Two bosons and an impurity in a one-dimensional trap

Two identical bosons A of mass 2 and an atom B of mass 3 move on a continuous line, each in a harmonic trap with ħ = ω = 1. Pairs repel by gδ(x − x′), with g(AA) = 2 and g(AB) = 3. E is the third level of odd parity of the internal motion, without the centre of mass's ½.

Bounds are rounded outwards (lower ones down, upper ones up). Gaps come from the printed numbers.

In mass-scaled coordinates this is a plane oscillator, where a pair of reduced mass μ makes a δ line of strength γ = g√μ: 2√1 = 2.0000 for AA and 3√(6/5) = 3.2863 for AB. Each ordering fills a wedge of angle φ, with cos²φ = 1 × (6/5)/2² = 3/10 (56.789°) for AAB and cos²φ = (6/5) × (6/5)/3² = 4/25 (66.422°) for ABA. Free levels are 2, 4, 4, 6, 6, 6, 8, 8, …, and hard cores on all three pairs give 1 + 360°/66.422° in ABA, so 4 ≤ E ≤ 6.420.

In the free states with (3, 0) and (1, 2) quanta along and across AA, √π V = 2.0000 × [[1, 0], [0, 1/2]] + 2 × 3.2863 × [[99/400, −0.0909], [−0.0909, 249/400]] ≈ [[3.627, −0.597], [−0.597, 5.091]], with eigenvalues 3.414 and 5.304, so first order estimates 4 + 5.304/√π = 6.992, beyond even the hard-core value.

Weinstein weakens each line by letting it act on only n Hermite modes. With G their free resolvent, each negative eigenvalue of 1/γ + G(ε) is a level lifted above ε. Take ε = 4.72 and the mode x exp(−x²/2), which leaves 3.22 for the motion across. On one line G = Γ(−1.36)/2Γ(−0.86) = −0.1844. Between lines whose directions differ by θ, √π G = Σⱼ C(2j, j) 4⁻ʲ cos²ʲ⁻¹θ (cos²θ − 2j sin²θ)/(2j + 2 − ε):
AA and AB, θ = 56.789°: √(3/10) × [−1/2.72 + (11/20)/0.72 − (9/32)/1.28 − (351/3200)/3.28 − 0.0391/5.28 + …], so the whole series gives G = 0.0412
AB and the other AB, θ = 180° − 66.422°: −√(4/25) × [−1/2.72 + (19/25)/0.72 − (24/125)/1.28 − (122/3125)/3.28 − 0.00735/5.28 + …], so G = −0.1183.
On AA and the normalized sum of the AB modes (whose coupling to AA gains √2), 1/γ + G = [[0.5000 − 0.1844, 0.0583], [0.0583, 0.3043 − 0.1844 − 0.1183]], with eigenvalues −0.0089 and 0.326. Of three free levels under 4.72, two can stay, so E ≥ 4.72. At 4.77, [[0.353, 0.035], [0.035, 0.054]] lifts zero of three, too few.

Rayleigh–Ritz with polynomials in each wedge's polar coordinates gives upper bounds. Gaps are relative to the shift from 4, about 1.61.
n | trial functions | lower | upper | gap | time
1 | hard cores | 4.72 | 6.42 | 106% | 70 ms
2 | 12 | 5.56 | 6.35 | 49% | 70 ms
4 | 40 | 5.60591 | 5.60688 | 0.060% | 80 ms
8 | 84 | 5.6059937 | 5.6059951 | 8.7×10⁻⁵% | 0.12 s
16 | 180 | 5.60599500 | 5.60599507 | 4.3×10⁻⁶% | 0.26 s
So 5.60599500 ≤ E ≤ 5.60599507. Eight modes give 5.228 without AA (whose trial ⟨V⟩ is 0.175) and 4.583 without AB (whose trial ⟨V⟩ is 0.570).

The same methods enclose the other low levels of this symmetry.
level | free | bounds (lower at n = 8) | all cores hard
lowest | 2 | [3.202656, 3.202719] | 1 + 180°/56.789° ≈ 4.170 in AAB
second | 4 | [5.09816, 5.09841] | 3 + 180°/56.789° ≈ 6.170 in AAB
fourth | 6 | [6.434844, 6.434847] | 1 + 360°/56.789° ≈ 7.339 in AAB
fifth | 6 | [7.02150, 7.02209] | 5 + 180°/56.789° ≈ 8.170 in AAB
sixth | 6 | [7.532873, 7.532884] | 3 + 360°/66.422° ≈ 8.420 in ABA

Scaling all couplings:
g(AA), g(AB) | lower at n = 16 | upper
0.2, 0.3 | 4.2793500 | 4.2793501
1, 1.5 | 5.0733408 | 5.0733409
4, 6 | 6.0298011 | 6.0298013
20, 30 | 6.3524208 | 6.3524210